Sharing the kinetic energy among the terms of the potential 0.5√r + 4r^(3/2) + r²

In the continuum in three dimensions, H = −∇² + V(r) (ħ = 1, mass ½), with V(r) = 0.5√r + 4r^(3/2) + r². Bound the lowest level E for ℓ = 0, ℓ = 2 and ℓ = 4 by splitting H into three one-term problems. Errors, in brackets, are relative to the kinetic energy.

Bounds are rounded outwards (lower ones down, upper ones up), and the scaled levels ε are rounded down. Errors come from the printed numbers.

Give each term a share x of T = −∇². The lowest level of a sum is at least the sum of the lowest levels, which by scaling are 0.5^(4/5) x^(1/5) ε for 0.5√r, 4^(4/7) x^(3/7) ε for 4r^(3/2) and √x ε for r². Each ε is the level for coefficients of unit size. It depends on λ, where the centrifugal term is (λ² − ¼)/r². For r², ε = 2 + 2λ. Validated node counts bound ε from below in the other cases. The best shares make ⟨T⟩ equal in the pieces' own ground states. Next, λ²/r² can have its own shares y, so that a piece's kinetic part is proportional to x(−d²/dr² − 1/(4r²)) + yλ²/r², and its own λ is λ√(y/x). The best y make the pieces agree on ⟨1/r²⟩ too. Moments are uncertified, as is a piece's slack, which is its energy in the true state minus its lowest level. Errors are measured from the middle of the true level's interval.

For ℓ = 0, λ = 0.5, and the true level has 7.2209272 < E < 7.2209273, ⟨T⟩ ≈ 3.08 and ⟨1/r²⟩ ≈ 4.23. With ε = 1.83339, 2.70809 and 3, equal shares give 0.845 + 3.734 + 1.732, or E ≥ 6.31 (30%), and ⟨T⟩ ≈ 0.507, 4.80 and 2.60. Shares 0.035, 0.727 and 0.238 give 0.53857 + 5.21621 + 1.46356, or E ≥ 7.2183 (0.085%), with ⟨T⟩ ≈ 3.08, 3.07 and 3.07, and ⟨1/r²⟩ ≈ 4.68, 4.25 and 4.10. With both kinds of share:
term | x | y | own λ | ε | level | ⟨1/r²⟩ | share of slack
0.5√r | 0.031 | 0.0428 | 0.58750 | 1.88129 | 0.53939 | 4.23 | 49%
4r^(3/2) | 0.719 | 0.7342 | 0.50526 | 2.71652 | 5.20769 | 4.23 | 7%
r² | 0.25 | 0.223 | 0.47223 | 2.94445 | 1.47223 | 4.24 | 44%
This sums to E ≥ 7.2193 (0.053%), so y removes 38% of the error. The radial function exp(−½(r/b)²) has ⟨H⟩ ≈ 1.5/b² + 0.518526√b + 5.11383b^(3/2) + 1.5b². At b = 0.698 that is 3.07879 + 0.43321 + 2.98215 + 0.73081, so E ≤ 7.2250 (0.13%). The radial function exp(−½(r/b)^1.9) has ⟨H⟩ ≈ 1.37138824/b² + 0.529125√b + 5.4621804b^(3/2) + 1.6428218b². At b = 0.668 that is 3.0733180 + 0.4324606 + 2.9821586 + 0.7330665, so E ≤ 7.221004 (0.0025%).

For ℓ = 2, λ = 2.5, and the true level has 15.2169215 < E < 15.2169216, ⟨T⟩ ≈ 6.62 and ⟨1/r²⟩ ≈ 0.767. With ε = 2.65756, 5.70515 and 7, equal shares give 1.225 + 7.867 + 4.041, or E ≥ 13.13 (32%), and ⟨T⟩ ≈ 0.735, 10.1 and 6.06. Shares 0.0214, 0.6996 and 0.279 give 0.70753 + 10.80957 + 3.69743, or E ≥ 15.2145 (0.037%), with ⟨T⟩ ≈ 6.61, 6.62 and 6.63, and ⟨1/r²⟩ ≈ 0.801, 0.770 and 0.757. With both kinds of share:
term | x | y | own λ | ε | level | ⟨1/r²⟩
0.5√r | 0.016 | 0.0233 | 3.0169 | 2.81685 | 0.707561 | 0.768
4r^(3/2) | 0.684 | 0.7047 | 2.5375 | 5.75848 | 10.805675 | 0.767
r² | 0.3 | 0.272 | 2.3805 | 6.76095 | 3.703125 | 0.767
This sums to E ≥ 15.21636 (0.0085%), so y removes 77% of the error. The radial function r² exp(−½(r/b)^1.9) has ⟨H⟩ ≈ 3.0843593/b² + 0.6860626√b + 10.9559831b^(3/2) + 3.9742694b². At b = 0.682 that is 6.6312624 + 0.5665731 + 6.1706074 + 1.8485281, so E ≤ 15.216971 (0.00075%).

For ℓ = 4, λ = 4.5, and the true level has 22.6918968 < E < 22.6918969, ⟨T⟩ ≈ 9.97 and ⟨1/r²⟩ ≈ 0.406. With ε = 3.21233, 8.45069 and 11, equal shares give 1.481 + 11.653 + 6.351, or E ≥ 19.48 (32%), and ⟨T⟩ ≈ 0.889, 15.0 and 9.53. Shares 0.0162, 0.6798 and 0.304 give 0.80891 + 15.81575 + 6.06498, or E ≥ 22.6896 (0.023%), with ⟨T⟩ ≈ 9.99, 9.97 and 9.98, and ⟨1/r²⟩ ≈ 0.419, 0.407 and 0.403. With both kinds of share:
term | x | y | own λ | ε | level | ⟨1/r²⟩
0.5√r | 0.012 | 0.0172 | 5.3875 | 3.4177 | 0.810487 | 0.406
4r^(3/2) | 0.658 | 0.6838 | 4.5874 | 8.56692 | 15.810871 | 0.406
r² | 0.33 | 0.299 | 4.2834 | 10.5668 | 6.070164 | 0.406
This sums to E ≥ 22.69152 (0.0038%), so y removes 84% of the error. The radial function r⁴ exp(−½(r/b)^1.9) has ⟨H⟩ ≈ 4.74379264/b² + 0.78036875√b + 15.7767716b^(3/2) + 6.3795576b². At b = 0.69 that is 9.9638577 + 0.6482230 + 9.0425678 + 3.0373074, so E ≤ 22.691956 (0.00059%).